A vacancy with 9 nuclei, in a field

An electron spin 1/2 has H = 500 Sᶻ + Σ A S·I (model values, MHz) with 3 × ¹⁴N (I = 1, A = 40) and 6 × ¹¹B (I = 3/2, A = 15). Bound the lowest energy E at M = Sᶻ + Σ Iᶻ = −17/2, −1/2 and 7/2.

Bounds are rounded outwards (lower ones down, upper ones up), and the pieces' minima and the coefficients in Hψ/ψ are rounded down. Gains and percentages come from the printed bounds.

A star of bonds has no sign problem, so by Perron–Frobenius each group's total spin K is maximal in the lowest state, K = (3, 9). Give each a piece A S·K + βSᶻ − μm, with m = Sᶻ + Kᶻ. These sum to H − μM if Σβ = 500 + μ, and then E ≥ μM + the sum of their minima. Their lower Breit–Rabi levels are −A/4 − μm − ½√(A²(K+½)² + 2Aβm + β²), or AK/2 ± β/2 − μm in the stretched states m = ±(K+½). With μ = 0, β = (342, 158) gives E ≥ −236.365 − 150.004 = −386.369 at every M.

Barta's bound is E ≥ min Hψ/ψ for any ψ > 0, with the off-diagonal elements made negative. View a group as 2K qubits with n up, and take ψ = Π zⁿ. To the diagonal energy, flip-flops add −Σ|A|z(2K − n)/2 with the electron up, and −Σ|A|n/(2z) with it down.

M = −17/2. The basis state Sᶻ = −1/2, Kᶻ = (1, −9) gives E ≤ −(500 + 40×1 − 15×9)/2 = −202.5. With μ = −17.7 the minima are:
  A = 40, β = 266, at m = 1/2: −10 + 8.85 − ½√(140² + 10640 + 266²) ≥ −160.050
  A = 15, β = 216.3, at m = −17/2: −3.75 − 150.45 − ½√(142.5² − 55156.5 + 216.3²) ≥ −208.825
So E ≥ −160.050 − 208.825 + 150.45 = −218.425. With z = (2.78, 0.381), Hψ/ψ is at least:
  electron up, Σn = 3: −262.535 + 75.6n₁ + 10.357n₂, least at (0, 3): −231.464
  electron down, Σn = 4: −122.5 − 27.195n₁ − 27.186n₂, least at (4, 0): −231.28
So E ≥ −231.464 by Barta. Diagonalizing 9 states certifies [−217.5600, −217.5599], with ⟨Kᶻ⟩ ≈ (0.67, −8.71).

M = −1/2. The basis state Sᶻ = −1/2, Kᶻ = (3, −3) gives E ≤ −(500 + 40×3 − 15×3)/2 = −287.5. With μ = −8 the minima are:
  A = 40, β = 130, at m = 5/2: −10 + 20 − ½√(140² + 26000 + 130²) ≥ −115.000
  A = 15, β = 362, at m = −7/2: −3.75 − 28 − ½√(142.5² − 38010 + 362²) ≥ −200.081
So E ≥ −115.000 − 200.081 + 4 = −311.081. With z = (3.2, 3), Hψ/ψ is at least:
  electron up, Σn = 11: −666.5 + 84n₁ + 30n₂, least at (0, 11): −336.5
  electron down, Σn = 12: −122.5 − 26.25n₁ − 10n₂, least at (6, 6): −340
So E ≥ −340 by Barta. Diagonalizing 14 states certifies [−302.954, −302.953], with ⟨Kᶻ⟩ ≈ (2.61, −2.65).

M = 7/2. The basis state Sᶻ = −1/2, Kᶻ = (3, 1) gives E ≤ −(500 + 40×3 + 15×1)/2 = −317.5. With μ = −7 the minima are:
  A = 40, β = 138, at m = 5/2: −10 + 17.5 − ½√(140² + 27600 + 138²) ≥ −121.190
  A = 15, β = 355, at m = −1/2: −3.75 − 3.5 − ½√(142.5² − 5325 + 355²) ≥ −195.004
So E ≥ −121.190 − 195.004 − 24.5 = −340.694. With z = (3.7, 6.8), Hψ/ψ is at least:
  electron up, Σn = 15: −1239.5 + 94n₁ + 58.5n₂, least at (0, 15): −362
  electron down, Σn = 16: −122.5 − 25.406n₁ − 8.603n₂, least at (6, 10): −360.966
So E ≥ −362 by Barta. Diagonalizing 14 states certifies [−332.056, −332.055], with ⟨Kᶻ⟩ ≈ (2.73, 1.24).

Each bound's distance from the upper end of E's enclosure, relative to that end's gain below the basis state. The last two bounds optimize a log ψ that is quadratic in the n's:
M | gain | pieces | Barta | quadratic, lower | quadratic, upper
−17/2 | 15.0599 | 5.7% | 92% | −217.587 (0.18%) | −217.5588 (<0.01%)
−1/2 | 15.453 | 53% | 240% | −306.68 (24%) | −302.875 (0.50%)
7/2 | 14.555 | 59% | 206% | −335.49 (24%) | −332.008 (0.32%)